Certifying the spin gap of a C₁₂H₁₂ cation with one square in the Hubbard model

The neutral parent is C₁₂H₁₂, with the SMILES C=CC(C=C)=C(C=C)C1=CC=C1. Its 12 carbons, numbered in that order, have one π orbital each, and the 12 bonds are 1–2–3–4–5, 6–7–8, 9–10–11–12, 3–6, 6–9 and 9–12. The Hamiltonian is H = −t Σ hᵢⱼ + U Σ nᵢ↑nᵢ↓, where hᵢⱼ = Σσ (c†ᵢσ cⱼσ + h.c.) hops along a bond. Here t = 1 and U = 2, so energies are in units of t.

For 11 π electrons in this finite lattice model, E(S) is the lowest energy with total spin S. Which spin lies lowest, and by how much?

Bounds are rounded outwards (lower ones down, upper ones up). Gaps and percentages come from the rounded numbers.

The Hückel levels are ±2.332, ±1.869, ±1.331, ±1, ±0.545 and 0 (twice), so 11 free electrons leave an open shell, with one in the two orbitals at 0. That level is spanned by |1⟩ − |3⟩ + |5⟩ + |9⟩ − |11⟩ and |10⟩ − |12⟩, which share no atom. The table has the first four of the six possible spins.

S | multiplets | free electrons | E(S) ≤ (Lanczos vector)
1/2 | 339,768 | −14.15 | −10.209
3/2 | 283,140 | −13.61 | −9.829
5/2 | 94,380 | −12.06 | −8.718
7/2 | 13,728 | −9.73 | −7.291

The trial states suggest Δ = E(3/2) − E(1/2) ≈ 0.380, but a positive lower bound on Δ needs a lower bound on E(3/2) above −10.209. We minimize ⟨H⟩ over moments for which ⟨A†B⟩ is a positive semidefinite matrix, and verify the dual solution in interval arithmetic. The sector enters as ⟨A†Z⟩ = 0 for Z = Σnᵢ − 11 and the total Sᶻ − S and S⁺, which annihilate a multiplet's top state. Moments are averaged over the four permutations of the atoms that preserve H. Rung 0 draws A and B from 1, cᵢσ, nᵢ, nᵢ↑nᵢ↓, cᵢ↑cᵢ↓ and the spins Sᵢ, and each later rung adds a family, all together with adjoints, spin-rotated images and i ↔ j.

rung | added | moments | seconds | E(1/2) ≥ | E(3/2) ≥ | Δ ≥ | Δ ≤
0 | – | 538 and 538 | 1.2 | −14.155 | −13.610 | −3.401 | 4.326
1 | nᵢ↓cᵢ↑ on the 12 atoms | 772 and 772 | 1.6 | −10.898 | −10.420 | −0.211 | 1.069
2 | Sᶻᵢcⱼ↑ + S⁻ᵢcⱼ↓ on the 12 bonds | 1543 and 1543 | 8.8 | −10.514 | −10.075 | 0.134 | 0.685
3 | Sᶻᵢcₖ↑ + S⁻ᵢcₖ↓ on the 13 pairs i, k two bonds apart | 2981 and 2981 | 42 | −10.374 | −9.996 | 0.213 | 0.545
4 | c†ᵢσ cⱼσ′ and cᵢσ cⱼσ′ on the 12 bonds | 3904 and 3904 | 72 | −10.366 | −9.984 | 0.225 | 0.537

Rung 2 is the first to prove Δ > 0, and the last bracket is 82% as wide as the expected gap. For the other spins, rung 1 without the condition on S⁺ gives E(S) ≥ −9.353 for all S ≥ 5/2. So the ground state is a doublet, and these bounds put every other spin at least 0.225 higher. The differences of each rung's two lower bounds, 0.478, 0.439, 0.378 and 0.382 from rung 1 on, are only estimates. At rung 2, a rotation-invariant mixture with only ⟨S²⟩ ≥ 15/4 has 784 moments and gives E(3/2) ≥ −10.554, a loss of 0.479. Keeping Sᶻ = 3/2 but dropping the condition on S⁺ gives −10.075, with no loss at these digits.

Some uncertified moments at rung 4, beside the symmetry-averaged trial states', are:

moment | S = 1/2, optimum | S = 1/2, trial | S = 3/2, optimum | S = 3/2, trial
⟨Sᶻ₁⟩ | 0.029 | 0.014 | 0.161 | 0.166
⟨Sᶻ₂⟩ | −0.002 | −0.003 | −0.008 | −0.036
⟨Sᶻ₃⟩ | 0.017 | 0.009 | 0.106 | 0.130
⟨Sᶻ₆⟩ | 0.012 | 0.015 | 0.084 | 0.082
⟨Sᶻ₇⟩ | −0.003 | −0.005 | −0.003 | −0.016
⟨Sᶻ₈⟩ | 0.020 | 0.012 | 0.176 | 0.178
⟨Sᶻ₉⟩ | −0.007 | −0.036 | 0.133 | 0.148
⟨Sᶻ₁₀⟩ | 0.213 | 0.275 | 0.265 | 0.266
⟨h₁₂⟩ | 1.510 | 1.561 | 1.418 | 1.479
⟨h₂₃⟩ | 0.968 | 0.927 | 1.007 | 0.980
⟨h₃₆⟩ | 0.984 | 1.022 | 0.876 | 0.879
⟨h₆₇⟩ | 0.873 | 0.812 | 1.047 | 1.039
⟨h₆₉⟩ | 1.121 | 1.149 | 0.933 | 0.916
⟨h₇₈⟩ | 1.584 | 1.637 | 1.390 | 1.421
⟨h₉,₁₀⟩ | 0.810 | 0.791 | 0.861 | 0.867
⟨h₁₀,₁₁⟩ | 1.038 | 1.058 | 0.961 | 0.968
electrons per orbital at −1.000 | 1.888 | 1.901 | 1.841 | 1.895
electrons per orbital at −0.545 | 1.736 | 1.842 | 1.082 | 0.997
electrons per orbital at 0.000 | 0.625 | 0.553 | 0.959 | 0.993
electrons per orbital at 0.545 | 0.106 | 0.103 | 0.144 | 0.068
electrons per orbital at 1.000 | 0.073 | 0.078 | 0.091 | 0.096

For other values of U the first rungs give these lower bounds on Δ.

U | E(1/2) ≤ | E(3/2) ≤ | difference | rung 1 | rung 2
1 | −11.960 | −11.524 | 0.436 | 0.239 | 0.355
4 | −7.820 | −7.476 | 0.344 | −0.938 | −0.226
8 | −5.544 | −5.250 | 0.294 | −1.540 | −0.541
16 | −3.997 | −3.820 | 0.177 | −1.836 | −0.713